Anharmonic zero-point energy of BrOI

In dimensionless normal coordinates q ∈ ℝ³, without rotational and Coriolis terms, model BrOI by H = Σωᵢ(pᵢ² + qᵢ²)/2 + V₃ + V₄ + 0.005Σqᵢ⁶, with pᵢ = −i∂ᵢ. In cm⁻¹, ω₁ = 612 (stretch), ω₂ = 489 (O–I stretch) and ω₃ = 152 (bend), and

V₃ = −16q₁³ − 69q₁²q₂ − 15q₁²q₃ + 18q₁q₂² − 7.7q₂³ − 17q₂²q₃ − 1.4q₃³,
V₄ = 0.87q₁⁴ + 2.8q₁³q₂ + 6.4q₁²q₂² + 3.8q₁²q₂q₃ − 1.1q₁²q₃² − 2.6q₁q₂³ − 0.14q₂⁴ + 0.17q₂²q₃² + 0.1q₃⁴.

These are the leading terms, rounded, of a fit to B3LYP/def2-TZVPP gradients, and the sextic wall is added by hand. Bound the lowest eigenvalue E. All claims are about this model, not about experiment.

Bounds, including any figure marked "at least", are rounded outwards (lower ones down, upper ones up), and the threshold for t is rounded up. Widths and percentages come from the printed numbers.

The wall is needed. Without it, the potential along q = t(0, 1, 0) is 244.5t² − 7.7t³ − 0.14t⁴, negative beyond t = 22.6, so a wave packet moved out there has arbitrarily low energy.

The harmonic ground state has energy 626.5, plus ¾(0.87 − 0.14 + 0.1) + ¼(6.4 − 1.1 + 0.17) = 1.99 from V₄ and 0.028125 from the wall. So E ≤ 628.518125. At second order, V₃'s mean slopes lower this by 15²/1224 + 46.05²/978 + 18.1²/304 = 3.430, and its three-quantum states by 0.989 (0.695 from q₁²q₂). The result, 624.099, is no bound.

For polynomials Wᵢ(q), ‖(∂ᵢ + Wᵢ)ψ‖² ≥ 0 says that pᵢ² ≥ ∂ᵢWᵢ − Wᵢ². So E ≥ L if the potential plus Σωᵢ(∂ᵢWᵢ − Wᵢ²)/2 − L is a sum of squares. A semidefinite program finds W and a Gram matrix of size 20, which are then made exact and checked. The slack is the distance from L to the best upper bound, 624.137, relative to the 4.38 by which the harmonic state lies above that.

terms in Wᵢ | coefficients | L | slack | time
linear | 12 | 456.1 | 3840% | 100 ms
linear, and qᵢ², qᵢ³ | 18 | 544.0 | 1830% | 90 ms
any quadratic (without qᵢ³) | 30 | 601.7 | 512% | 100 ms
cubic in qᵢ and one other mode | 48 | 623.45 | 16% | 100 ms
any cubic | 60 | 623.61 | 12% | 200 ms

Ritz's method gives E ≤ 625.12 with up to 2 quanta (10 states), 624.141 with up to 4 quanta (35 states) and 624.137 with up to 6 quanta (84 states). Up to 14 quanta change none of these digits.

The last certificate's largest terms are

W₁ ≈ q₁ − 0.092q₁q₂ − 0.026q₁² − 0.021q₁q₃ − 0.014
W₂ ≈ 0.999q₂ − 0.074 + 0.031q₁q₂ − 0.027q₂q₃ − 0.025q₁²
W₃ ≈ 0.998q₃ − 0.097 − 0.023q₂² − 0.013q₁² − 0.009q₃²

To first order, −69q₁²q₂ calls for 2·(−69)/1713 = −0.081 as the coefficient of q₁q₂ in W₁; the optimum has −0.092. The dual program is a relaxation: it minimizes the energy over moments of q that obey just these inequalities. The next table gives the fall in L when one Wᵢ alone is kept linear, and uncertified moments for linear W / cubic W / the best Ritz state.

mode | loss | ⟨q⟩ | ⟨q²⟩ | ⟨q⁴⟩
1 (612) | 62 | 0.020 / 0.025 / 0.025 | 0.708 / 0.508 / 0.508 | 48.92 / 0.56 / 0.78
2 (489) | 41 | 0.028 / 0.095 / 0.094 | 0.654 / 0.514 / 0.512 | 45.03 / 0.66 / 0.79
3 (152) | 1.4 | 0.085 / 0.121 / 0.120 | 0.921 / 0.518 / 0.517 | 54.49 / 0.80 / 0.80

Of the first row's slack, the second row (one-mode terms) removes 52%, and the fourth (those and pairs of modes) 99.59%. For this model of BrOI, 623.61 ≤ E ≤ 624.137, a width of 0.084% of E. The harmonic value 626.5 is too high by at least 2.3, and the second-order one is not excluded. With the wall raised from 0.005, the same methods give [623.89, 624.20] (width 0.31) at 0.015 and [624.17, 624.42] (width 0.25) at 0.05.

Gaps and ratios use the printed bounds unless stated. Intermediate decimals and uncertified values are each rounded from full precision, but the second-order result uses the printed terms. The final lower bound is the row 'any cubic', and needs its whole certificate, not just the terms printed.